Two bosons and an impurity in a one-dimensional trap

Two identical bosons A of mass 2 and an atom B of mass 1 move on a continuous line, each in a harmonic trap with ħ = ω = 1. Pairs repel by gδ(x − x′), with g(AA) = 10 and g(AB) = 5. E is the lowest level of even parity of the internal motion, without the centre of mass's ½.

Bounds are rounded outwards (lower ones down, upper ones up). Gaps come from the printed numbers.

In mass-scaled coordinates this is a plane oscillator, where a pair of reduced mass μ makes a δ line of strength γ = g√μ: 10√1 = 10.000 for AA and 5√(2/3) = 4.0825 for AB. Each ordering fills a wedge of angle φ, with cos²φ = 1 × (2/3)/2² = 1/6 (65.905°) for AAB and cos²φ = (2/3) × (2/3)/1² = 4/9 (48.190°) for ABA. Free levels are 1, 3, 3, 5, 5, 5, 7, 7, …, and hard cores on all three pairs give 1 + 180°/65.905° in AAB, so 1 ≤ E ≤ 3.732.

In the free state with (0, 0) quanta along and across AA, √π V = 10.000 + 2 × 4.0825 ≈ 18.165, so first order estimates 1 + 18.165/√π = 11.249, beyond even the hard-core value.

Weinstein weakens each line by letting it act on only n Hermite modes. With G their free resolvent, each negative eigenvalue of 1/γ + G(ε) is a level lifted above ε. Take ε = 2.4 and the mode exp(−x²/2), which leaves 1.9 for the motion across. On one line G = Γ(−0.7)/2Γ(−0.2) = 0.36708. Between lines √π G = Σⱼ C(2j, j) 4⁻ʲ cos²ʲφ/(2j + 1 − ε):
AA and AB: −1/1.4 + (1/12)/0.6 + (1/96)/2.6 + (5/3456)/4.6 + 0.000211/6.6 + …, so the whole series gives G = −0.32217
AB and the other AB: −1/1.4 + (2/9)/0.6 + (2/27)/2.6 + (20/729)/4.6 + (70/6561)/6.6 + …, so G = −0.17326.
On AA and the normalized sum of the AB modes (whose coupling to AA gains √2), 1/γ + G = [[0.10000 + 0.36708, −0.45562], [−0.45562, 0.24495 + 0.36708 − 0.17326]], with eigenvalues −0.0029 and 0.909. Of one free level under 2.4, none can stay, so E ≥ 2.4. At 2.45, [[0.526, −0.426], [−0.426, 0.531]] lifts zero of one, too few.

Rayleigh–Ritz with polynomials in each wedge's polar coordinates gives upper bounds. Gaps are relative to the shift from 1, about 2.30.
n | trial functions | lower | upper | gap | time
1 | hard cores | 2.40 | 3.74 | 58% | 70 ms
2 | 15 | 3.254 | 3.310 | 2.4% | 80 ms
4 | 45 | 3.2933 | 3.2973 | 0.17% | 90 ms
8 | 91 | 3.29647 | 3.29721 | 0.032% | 0.12 s
16 | 191 | 3.29702 | 3.29721 | 0.0083% | 0.20 s
32 | 305 | 3.297152 | 3.297204 | 0.0023% | 0.51 s
So 3.297152 ≤ E ≤ 3.297204. Eight modes give 2.176 without AA (whose trial ⟨V⟩ is 0.132) and 1.892 without AB (whose trial ⟨V⟩ is 0.317).

The same methods enclose the other low levels of this symmetry.
level | free | bounds (lower at n = 8) | all cores hard
second | 3 | [4.259522, 4.259563] | 1 + 180°/48.190° ≈ 4.735 in ABA
third | 3 | [5.2040, 5.2071] | 3 + 180°/65.905° ≈ 5.731 in AAB
fourth | 5 | [6.062857, 6.062867] | 1 + 360°/65.905° ≈ 6.462 in AAB
fifth | 5 | [6.22869, 6.22883] | 3 + 180°/48.190° ≈ 6.735 in ABA
sixth | 5 | [7.1224, 7.1309] | 5 + 180°/65.905° ≈ 7.731 in AAB

Scaling all couplings:
g(AA), g(AB) | lower at n = 16 | upper
1, 0.5 | 1.76638 | 1.76653
5, 2.5 | 2.89515 | 2.89555
20, 10 | 3.523976 | 3.524040
100, 50 | 3.6928912 | 3.6929011